Self-gravitating matter in 2D: 7 spin-polarized fermions

In the 2D continuum, with ħ = G = m = 1, 7 spin-polarized fermions have H = Σ pᵢ²/2 − Σ 1/rᵢⱼ, with 21 pairs. Bound the lowest energy E at zero total momentum.

Final and intermediate bounds are rounded outwards (lower ones down, upper ones up). Gaps come from the printed bounds.

1. Pairs. Since Σ pᵢ² = Σ (pᵢ − pⱼ)²/7, H is 2/7 of a sum over pairs of −∇² − 7/(2r), whose lowest even and odd levels are −49/4 and −49/36. Ignoring the Pauli principle, E ≥ −6·(49/4) = −73.5.
But all pairs are odd in space, and E ≥ −(2/7)(21·(49/36)) = −49/6 ≥ −8.167.

2. Each particle as a nucleus. Following Lévy-Leblond, H = Σᵢ Σⱼ (pⱼ²/12 − 1/(2rᵢⱼ)) over j ≠ i. For each i the other 6 are independent fermions with levels −3/(4n²), where n = 1/2, 3/2, 5/2, … has 1, 3, 5, … orbitals.
For seven choices of i they fill the shells as 1, 3, 2, and Σ 1/n² = 1/(1/4) + 3/(9/4) + 2/(25/4) = 424/75.
So E ≥ −(3/4)·(7·(424/75)) = −29.68.

3. A determinant. Fill the unit oscillator's orbitals, labelled by right and left circular quanta: (0,0) (1,0) (0,1) (2,0) (1,1) (0,2) (2,1) for all spins parallel. The pair distribution follows from the form factors ⟨a|e^(ik·r)|b⟩, quoted without e^(−x/2), where x = k²/2. Each mode contributes the Laguerre polynomial Lₙ(y) on the diagonal, and the squared modulus (m!/n!)y^(n−m)[Lₘ^(n−m)(y)]² between m < n quanta, with y = x/2.
The diagonal form factors sum to 7 − 11x/2 + 9x²/8 − x³/16, whose square is 49 − 77x + 46x² − 53x³/4 + 125x⁴/64 − 9x⁵/64 + x⁶/256.
Exchange removes the sum of all squared moduli, 7 + 15x²/4 − x³/2 + 13x⁴/64 − x⁵/64 + x⁶/256.
Halving the rest, Σ⟨e^(ik·rᵢⱼ)⟩ = (21 − 77x/2 + 169x²/8 − 51x³/8 + 7x⁴/8 − x⁵/16)e^(−x). By Fourier transformation, xʲe^(−x) adds to ⟨rˢ⟩ the Gaussian's value times (−s/2)(1 − s/2)…(j − 1 − s/2).
In Σ⟨1/rᵢⱼ⟩ the powers of x count as 1, 1/2, 3/4, 15/8, … times √(π/2), which gives (21 − 77/4 + 507/32 − 765/64 + 735/128 − 945/512)·√(π/2) ≥ 11.952.
No particle can lose a quantum, so the centre of mass is in its ground state, and the relative motion has the oscillator energy 11 + 6 = 17, half of it kinetic.
The best dilation gives E ≤ −11.952²/34 ≤ −4.201. Jensen's inequality with Σ⟨rᵢⱼ²⟩ = 119 would have given only −21³/(119·34) ≤ −2.288.

Result: −8.167 ≤ E ≤ −4.201. Relative to the trial state's total binding, 4.201, the gaps are 1650% (pairs), 94.4% (even and odd pairs) and 606% (Lévy-Leblond). As bosons in one Gaussian, the 7 would reach −(21·√(π/2))²/12 ≤ −57.726, so the Pauli principle costs at least 49.559.

Second case. With ħ = G = m = 1, 7 fermions (6 up, 1 down) have H = Σ pᵢ²/2 − Σ 1/rᵢⱼ, with 21 pairs.

1. Pairs. Since Σ pᵢ² = Σ (pᵢ − pⱼ)²/7, H is 2/7 of a sum over pairs of −∇² − 7/(2r), whose lowest even and odd levels are −49/4 and −49/36. Ignoring the Pauli principle, E ≥ −6·(49/4) = −73.5.
The swaps of internal states sum to at least the total content (column − row) of the Young diagram with rows 6, 1, which is 15 − 1 = 14. So on average at least 35/2 pairs are odd in space, and E ≥ −(2/7)((7/2)(49/4) + (35/2)(49/36)) = −343/18 ≥ −19.056.

2. Each particle as a nucleus. Following Lévy-Leblond, H = Σᵢ Σⱼ (pⱼ²/12 − 1/(2rᵢⱼ)) over j ≠ i. For each i the other 6 are independent fermions with levels −3/(4n²), where n = 1/2, 3/2, 5/2, … has 1, 3, 5, … orbitals.
For six choices of i they fill the shells as 2, 3, 1, and Σ 1/n² = 2/(1/4) + 3/(9/4) + 1/(25/4) = 712/75.
For one choice of i they fill the shells as 1, 3, 2, and Σ 1/n² = 1/(1/4) + 3/(9/4) + 2/(25/4) = 424/75.
So E ≥ −(3/4)·(6·(712/75) + 424/75) = −46.96.

3. A determinant. Fill the unit oscillator's orbitals, labelled by right and left circular quanta: (0,0) (1,0) (0,1) (2,0) (1,1) (0,2) for spin up; (0,0) for spin down.
The diagonal form factors sum to 7 − 4x + x²/2, whose square is 49 − 56x + 23x² − 4x³ + x⁴/4.
Exchange removes the sum of all squared moduli, 6 + 4x² − x³ + x⁴/4 (spin up) and 1 (spin down).
Halving the rest, Σ⟨e^(ik·rᵢⱼ)⟩ = (21 − 28x + 19x²/2 − 3x³/2)e^(−x).
In Σ⟨1/rᵢⱼ⟩ the powers of x count as 1, 1/2, 3/4, 15/8 times √(π/2), which gives (21 − 14 + 57/8 − 45/16)·√(π/2) ≥ 14.178.
No particle can lose a quantum, so the centre of mass is in its ground state, and the relative motion has the oscillator energy 8 + 6 = 14, half of it kinetic.
The best dilation gives E ≤ −14.178²/28 ≤ −7.179. Jensen's inequality with Σ⟨rᵢⱼ²⟩ = 98 would have given only −21³/(98·28) = −3.375.

Result: −19.056 ≤ E ≤ −7.179. Relative to the trial state's total binding, 7.179, the gaps are 924% (pairs), 165% (even and odd pairs) and 554% (Lévy-Leblond). As bosons in one Gaussian, the 7 would reach −(21·√(π/2))²/12 ≤ −57.726, so the Pauli principle costs at least 38.67.

Third case. With ħ = G = m = 1, 7 fermions (5 up, 2 down) have H = Σ pᵢ²/2 − Σ 1/rᵢⱼ, with 21 pairs.

1. Pairs. Since Σ pᵢ² = Σ (pᵢ − pⱼ)²/7, H is 2/7 of a sum over pairs of −∇² − 7/(2r), whose lowest even and odd levels are −49/4 and −49/36. Ignoring the Pauli principle, E ≥ −6·(49/4) = −73.5.
The swaps of internal states sum to at least the total content (column − row) of the Young diagram with rows 5, 2, which is 10 − 1 = 9. So on average at least 15 pairs are odd in space, and E ≥ −(2/7)(6·(49/4) + 15·(49/36)) = −161/6 ≥ −26.834.

2. Each particle as a nucleus. Following Lévy-Leblond, H = Σᵢ Σⱼ (pⱼ²/12 − 1/(2rᵢⱼ)) over j ≠ i. For each i the other 6 are independent fermions with levels −3/(4n²), where n = 1/2, 3/2, 5/2, … has 1, 3, 5, … orbitals.
For five choices of i they fill the shells as 2, 4, and Σ 1/n² = 2/(1/4) + 4/(9/4) = 88/9.
For two choices of i they fill the shells as 2, 3, 1, and Σ 1/n² = 2/(1/4) + 3/(9/4) + 1/(25/4) = 712/75.
So E ≥ −(3/4)·(5·(88/9) + 2·(712/75)) = −3818/75 ≥ −50.907.

3. A determinant. Fill the unit oscillator's orbitals, labelled by right and left circular quanta: (0,0) (1,0) (0,1) (2,0) (1,1) for spin up; (0,0) (1,0) for spin down. The squared form factors between different orbitals are x/2 for (0,0)(1,0), (0,0)(0,1); x²/8 for (0,0)(2,0); x²/4 for (0,0)(1,1), (1,0)(0,1); x − x²/2 + x³/16 for (1,0)(2,0); x/2 − x²/2 + x³/8 for (1,0)(1,1), (0,1)(1,1); x³/16 for (0,1)(2,0); x²/2 − x³/4 + x⁴/32 for (2,0)(1,1).
The diagonal form factors sum to 7 − 7x/2 + 3x²/8, whose square is 49 − 49x + 35x²/2 − 21x³/8 + 9x⁴/64.
Exchange removes the sum of all squared moduli, 5 + 5x²/2 − x³/2 + 9x⁴/64 (spin up) and 2 + x²/4 (spin down).
Halving the rest, Σ⟨e^(ik·rᵢⱼ)⟩ = (21 − 49x/2 + 59x²/8 − 17x³/16)e^(−x).
In Σ⟨1/rᵢⱼ⟩ the powers of x count as 1, 1/2, 3/4, 15/8 times √(π/2), which gives (21 − 49/4 + 177/32 − 255/128)·√(π/2) ≥ 15.402.
No particle can lose a quantum, so the centre of mass is in its ground state, and the relative motion has the oscillator energy 7 + 6 = 13, half of it kinetic.
The best dilation gives E ≤ −15.402²/26 ≤ −9.123. Jensen's inequality with Σ⟨rᵢⱼ²⟩ = 91 would have given only −21³/(91·26) ≤ −3.914.

Result: −26.834 ≤ E ≤ −9.123. Relative to the trial state's total binding, 9.123, the gaps are 706% (pairs), 194% (even and odd pairs) and 458% (Lévy-Leblond). As bosons in one Gaussian, the 7 would reach −(21·√(π/2))²/12 ≤ −57.726, so the Pauli principle costs at least 30.892.